Bounds on the magnetization curve of the spin-1 Heisenberg antiferromagnet on the square lattice

Spins 1 sit on the infinite square lattice. Its 2D cell has one site (A), and A(1,0) is A shifted by (1,0) cells. Each cell's two bonds are equivalent, with J = 1: A–A(1,0), A–A(0,1).
H = Σ J Sᵢ·Sⱼ − h Σ Sᶻᵢ counts each bond once, with ħ = 1. Bound the ground-state energy per site e at every h ≥ 0, and the field h* at which all spins become polarized.

Decimal bounds and ranges are rounded outwards (lower ends down, upper ends up). Gaps come from the rounded bounds.

Let c be the mean of ⟨S·S⟩ over the bonds, and m that of ⟨Sᶻ⟩. Then e = 2c − hm. A piece with total spin T has Tᶻ ≤ T, so any rising line under its levels, plotted against T, is an operator inequality in Tᶻ. Averaged over the piece's symmetry copies, it holds for these means in any state. S₁, S₂, … are a piece's spins as listed, and a sum of spins shares its letter with its quantum number.

The bond A–A(1,0) has levels −2, −1, 1 at T = 0, 1, 2, so c ≥ max[−2, 2m − 2, 4m − 3].
(a) On the square {A, A(1,1), A(1,0), A(0,1)} (opposite corners first), K = S₁+S₂, L = S₃+S₄ and T = K+L give K·L = (1/2)T(T+1) − (1/2)L(L+1) − (1/2)K(K+1). Its lowest level for each T is −6, −5, −3, 0, 4 at T = 0, 1, 2, 3, 4, and Tᶻ averages to 4m. So
  4c ≥ max[−6, 4m − 6, 8m − 7, 12m − 9, 16m − 12].
(b) On the four-arm star {A, A(1,0), A(−1,0), A(0,1), A(0,−1)}, K = S₂+S₃+S₄+S₅ and T = S₁+K give S₁·K = (1/2)T(T+1) − (1/2)K(K+1) − 1. Its lowest level for each T is −2, −3, −4, −5, −1, 4 at T = 0, 1, 2, 3, 4, 5, and Tᶻ averages to 5m. So
  4c ≥ max[−5, 20m − 17, 25m − 21].

Minimizing e under these, with c ≤ 1 and |m| ≤ 1, gives a broken line:
h | optimal c | optimal m | e ≥
0 to 4 | −5/4 | 1/4 | −5/2 − (1/4)h
4 to 6 | −3/4 | 1/2 | −3/2 − (1/2)h
6 to 8 | 0 | 3/4 | −(3/4)h
above 8 | 1 | 1 | 2 − h
As e is concave in h, and its slope is at least −1, only the corners need proof, each by a positive combination of the inequalities:
  h = 0: e = 2c ≥ −5/2
  h = 4: e = 2(c − 2m) ≥ −7/2
  h = 6: e = 2(c − 3m) ≥ −9/2
  h = 8: e = 2(c − 4m) ≥ −6

Trial states give upper bounds. In the cone state the spins have an azimuth advancing by 180° and 180° per cell along the axes, and one polar angle θ. So e ≤ −2 sin²θ + 2 cos²θ − h cos θ, which is least at cos θ = (1/8)h, up to 1.
State 1 has all spins up: c = 1 and m = 1, so e ≤ 2 − h.

The pieces are added one at a time below. Gaps are relative to 2.000, the size of the trial energy at h = 0. The last column is what the inequalities allow once e is at most the trial energy, before that is rounded.
h | e ≥ from bonds | with (a) | with (b) | e ≤ | gap | m over its saturated value
0 | −4.000 | −3.000 | −2.500 | −2.000 (cone) | 25% | ≤ 0.38
2 | −4.000 | −3.000 | −3.000 | −2.250 (cone) | 38% | ≤ 0.57
4 | −4.000 | −3.500 | −3.500 | −3.000 (cone) | 25% | 0.12 to 0.75
6 | −5.000 | −4.500 | −4.500 | −4.250 (cone) | 13% | 0.37 to 0.88

Above h = 8 the lower bound equals the polarized state's energy, so h* ≤ 8. The cone is lower than that state up to h = 8. So h* = 8 exactly.